Freezing one spin at a time: a lower bound for cyclobutenedione in the Hubbard model

The molecule is C₄H₂O₂, with the SMILES O=C1C=CC1=O. Its six heavy atoms, numbered in that order, have one π orbital each, and the six bonds are 1–2–3–4–5–6 and 2–5. The Hamiltonian is H = −t Σ hᵢⱼ + Σ εᵢnᵢ + U Σ nᵢ↑nᵢ↓, where hᵢⱼ = Σσ (c†ᵢσ cⱼσ + h.c.) hops along a bond. Here t = 1 and U = 1, so energies are in units of t. The site energy εᵢ is −1 on oxygens 1 and 6, and 0 elsewhere.

We bound E₀, the lowest energy of this finite lattice model with six π electrons, from below using only 6×6 matrices.

Bounds are rounded outwards (lower ones down, upper ones up), unless marked “about”. Gaps and percentages come from the printed numbers.

The Hückel levels are −2.414, −1.481, −1, 0.311, 0.414 and 2.170, so six free electrons close a shell below a gap of 1.311. Minimizing the one-body part and the interaction separately gives about −9.79. From above, the best determinant found gives −8.1242 and a Lanczos vector of spin 0 over 400 determinants gives E₀ ≤ −8.2282, a correlation energy of 0.1040.

Every multiplet has a state with three electrons of each spin. Write H = H↑ + H↓, where H↑ has the up spins' one-body terms and half of the interaction. The down electrons don't move in H↑ (a Falicov–Kimball model), so its minimum is found by freezing them on three atoms, raising those by 0.5, and filling the lowest three levels. H↓ has the same minimum. There are 20 patterns, in 10 symmetry classes, and all were bounded in interval arithmetic in <0.01 s. A bond is cut if just one of its ends holds a frozen electron.

frozen on | equivalent patterns | bonds cut | moving electrons there | energy ≥
{2, 3, 5} | 2 | 4 | 0.87 | −4.4119
{2, 3, 4} | 2 | 3 | 0.97 | −4.3741
{1, 3, 5} | 2 | 6 | 1.22 | −4.2152
{1, 2, 5} | 2 | 3 | 1.33 | −4.2009
{1, 4, 5} | 2 | 4 | 1.31 | −4.1926
{1, 2, 3} | 2 | 2 | 1.34 | −4.1865
{1, 2, 4} | 2 | 4 | 1.43 | −4.1641
{1, 3, 4} | 2 | 3 | 1.40 | −4.1567
{1, 2, 6} | 2 | 3 | 1.71 | −3.9981
{1, 3, 6} | 2 | 4 | 1.67 | −3.9929

With {2, 3, 5} frozen, the filled levels are −2.126, −1.398 and −0.888, and the next is 0.560. Before rounding, the filled levels add up to the table's first energy, so E₀ ≥ 2×(−4.4119) = −8.8238. That closes 62% of the distance from −9.79 to the upper bound and leaves 573% of the correlation energy.

Nothing yet makes the frozen and the moving electrons share one density, as the two spins do at Sᶻ = 0 in any multiplet. Adding Σ wᵢ(nᵢ↑ − nᵢ↓) to H↑ and subtracting it from H↓ leaves H unchanged, and keeps the halves mirror images. A moving electron now pays wᵢ and a frozen one −wᵢ. The table gives mean densities per spin and atom for the pattern above, each rounded on its own, and tuned values of w, with w₁ = 0.

equivalent atoms | frozen | moving | trial state | w
1, 6 | 0 | 0.83 | 0.69 | 0
2, 5 | 1 | 0.28 | 0.39 | −0.19
3, 4 | 1/2 | 0.39 | 0.42 | −0.19

lowest patterns now | bonds cut | filled levels' sum ≥ | Σw over the pattern | energy ≥
{1, 3, 5} | 6 | −4.5097 | −0.38 | −4.1297
{1, 3, 6} | 4 | −4.3156 | −0.19 | −4.1256
{1, 2, 6} | 3 | −4.3155 | −0.19 | −4.1255
{1, 2, 5} | 3 | −4.4845 | −0.38 | −4.1045
{2, 3, 5} | 4 | −4.6720 | −0.57 | −4.1020
{1, 4, 5} | 4 | −4.4810 | −0.38 | −4.1010

So E₀ ≥ 2×(−4.1297) = −8.2594, and the gap shrinks by 95%, to 30% of the correlation energy. For other U and electron numbers N the same steps give:

U | N | a lowest pattern at w = 0 | bonds cut | E₀ ≥ | with tuned w | E₀ ≤ (determinant)
−4 | 6 | {1, 3, 6} | 4 | −18.912 | −18.543 | −17.902
0.5 | 6 | {2, 3, 5} | 4 | −9.282 | −8.979 | −8.945
2 | 6 | {2, 3, 5} | 4 | −8.041 | −7.137 | −6.531
4 | 6 | {2, 3, 5} | 4 | −6.912 | −5.803 | −4.717
8 | 6 | {2, 3, 5} | 4 | −5.749 | −4.483 | −3.461
16 | 6 | {2, 3, 5} | 4 | −4.940 | −3.421 | −2.745
1 | 4 | {3, 4} | 2 | −7.565 | −7.182 | −7.016
1 | 8 | {2, 3, 4, 5} | 2 | −6.920 | −6.684 | −6.477